Thermal correlation of the spin-½ transverse-field Ising antiferromagnet on the comb at T = 4

The infinite comb has sites A and B in each cell (x). The bonds are A–A(1), A–B and their translates, where a bare letter means cell 0. Each site has Pauli matrices X, Y, Z, and H is the sum of XᵢXⱼ over bonds and −3 Zᵢ over sites. Bound ⟨X₁X₂⟩, where spin 1 is on A and spin 2 is on A(1), in any equilibrium state at temperature T = 4 that has all of H's symmetries.

Bounds are rounded outwards (lower ones down, upper ones up), unless marked "about". Gaps come from the printed numbers.

In equilibrium no local operator a can lower the free energy, which gives the energy–entropy balance ⟨a†[H,a]⟩/T ≥ ⟨a†a⟩ ln(⟨a†a⟩/⟨aa†⟩). The right side is convex, and so at least its tangent (1 + t)⟨a†a⟩ − c⟨aa†⟩ whenever c ≥ eᵗ.

Number the nearby sites 3 = A(−1), 4 = B, 5 = A(2), 6 = B(1). Then [H, X₁] = −6iY₁ and [H, Z₁] = −2iY₁X₂ − 2iY₁X₃ − 2iY₁X₄, and so on. Symmetry, with complex conjugation, reduces the averages needed below to m₁ = ⟨X₁X₂⟩, m₂ = ⟨Z₁Z₂⟩, m₃ = ⟨Z₁⟩, m₄ = ⟨Y₁Y₂⟩, m₅ = ⟨X₁X₄⟩, m₆ = ⟨Z₁X₂X₃⟩, m₇ = ⟨Z₁X₂X₄⟩, m₈ = ⟨X₂X₃⟩ and m₉ = ⟨X₂X₄⟩. Each inequality is scaled to whole numbers.

For a lower bound:
a = Z₂ − X₁X₂ + Z₁ has ⟨a†a⟩ = 3 + 2m₂, ⟨aa†⟩ = 3 + 2m₂ and ⟨a†[H,a]⟩ = 4m₁ + 8m₃ − 8m₄ − 4m₅ − 4m₆ − 4m₇, and with t = 0, c = 1 gives m₁ + 2m₃ − 2m₄ − m₅ − m₆ − m₇ ≥ 0.
a = Z₂ − iX₁Y₂ + iY₁X₂ − Z₁ has ⟨a†a⟩ = 4 − 4m₁ − 4m₂ − 4m₄, ⟨aa†⟩ = 4 + 4m₁ − 4m₂ + 4m₄ and ⟨a†[H,a]⟩ = 8 − 16m₁ − 8m₂ − 8m₄ − 8m₅ + 8m₈ + 8m₉, and with t = 3/2, c = 9/2 gives 5 + 12m₁ − 5m₂ + 13m₄ − m₅ + m₈ + m₉ ≥ 0.
a = X₂ − iY₂ − Z₁X₂ + iZ₁Y₂ has ⟨a†a⟩ = 4 − 4m₂, ⟨aa†⟩ = 4 + 4m₂ − 8m₃ and ⟨a†[H,a]⟩ = 24 − 12m₁ − 24m₂ − 4m₄ − 8m₅, and with t = 2, c = 15/2 gives 24 − 3m₁ + 36m₂ − 60m₃ − m₄ − 2m₅ ≥ 0.
Stationarity, ⟨[H, X₁Y₂]⟩ = 0, gives 3m₁ + m₃ − 3m₄ + m₆ + m₇ = 0.
Added with weights 39, 15, 2, 39, these make 123 + 330m₁ − 3m₂ − 3m₃ − 2m₄ − 58m₅ + 15m₈ + 15m₉ ≥ 0. As no m exceeds 1 in size, m₁ ≥ −73/110, about −0.664.

For an upper bound:
a = X₁X₂ + Y₁Y₂ + Z₁Z₂ has ⟨a†a⟩ = 3 − 2m₁ − 2m₂ − 2m₄, ⟨aa†⟩ = 3 − 2m₁ − 2m₂ − 2m₄ and ⟨a†[H,a]⟩ = −8m₁ − 8m₅ + 8m₈ + 8m₉, and with t = 0, c = 1 gives −m₁ − m₅ + m₈ + m₉ ≥ 0.
a = Z₂ + X₁X₂ + Y₁Y₂ + Z₁ has ⟨a†a⟩ = 4, ⟨aa†⟩ = 4 and ⟨a†[H,a]⟩ = −12m₁ + 4m₄ − 8m₅ + 8m₆ + 8m₇, and with t = 0, c = 1 gives −3m₁ + m₄ − 2m₅ + 2m₆ + 2m₇ ≥ 0.
a = Z₂ + iX₁Y₂ − iY₁X₂ − Z₁ has ⟨a†a⟩ = 4 + 4m₁ − 4m₂ + 4m₄, ⟨aa†⟩ = 4 − 4m₁ − 4m₂ − 4m₄ and ⟨a†[H,a]⟩ = −8 − 16m₁ + 8m₂ − 8m₄ − 8m₅ − 8m₈ − 8m₉, and with t = 1/2, c = 5/3 gives −2 − 25m₁ + 2m₂ − 22m₄ − 3m₅ − 3m₈ − 3m₉ ≥ 0.
a = X₂ + iY₂ − X₁ − iY₁ has ⟨a†a⟩ = 4 − 2m₁ − 4m₃ − 2m₄, ⟨aa†⟩ = 4 − 2m₁ + 4m₃ − 2m₄ and ⟨a†[H,a]⟩ = −24 + 4m₁ − 4m₂ + 28m₃ + 12m₄ − 4m₅ + 4m₆ + 4m₇, and with t = −1, c = 3/8 gives −18 + m₁ − 4m₂ + 34m₃ + 9m₄ − 4m₅ + 4m₆ + 4m₇ ≥ 0.
Stationarity, ⟨[H, X₁Y₂]⟩ = 0, gives −3m₁ − m₃ + 3m₄ − m₆ − m₇ = 0.
Added with weights 33, 29, 11, 2, 65, these make −58 − 588m₁ + 14m₂ + 3m₃ − 132m₅ + m₆ + m₇ ≥ 0. As no m exceeds 1 in size, m₁ ≤ 31/196, about 0.158.

Imposing this for every a on k connected sites, at 12 equally spaced t up to ±2.2, with stationarity and positive density matrices on k + 1 sites, is a semidefinite program. Gaps are relative to the size of a 14-site cluster's uncertified −0.18.
k | shapes of k sites | unknown averages | m₁ ≥ | m₁ ≤ | gap | time
1 | 2 | 8 | −0.938 | 0.393 | 739% | 0.3 s
2 | 2 | 26 | −0.333 | −0.065 | 149% | 0.2 s
3 | 2 | 134 | −0.247 | −0.132 | 64% | 2 s

At k = 3, the range is [−0.721, 0.721] without the balance inequalities, [−0.393, −0.124] with only the negative t, [−0.253, −0.107] with only the positive t, and [−0.253, −0.124] with four t up to ±1.8. Leaving out stationarity gives [−0.320, −0.082]. At other temperatures, with the t spaced to suit, it is [−0.067, −0.055] at T = 16, [−0.137, −0.095] at T = 8, [−0.310, −0.140] at T = 2 and [−0.278, −0.147] at T = 1.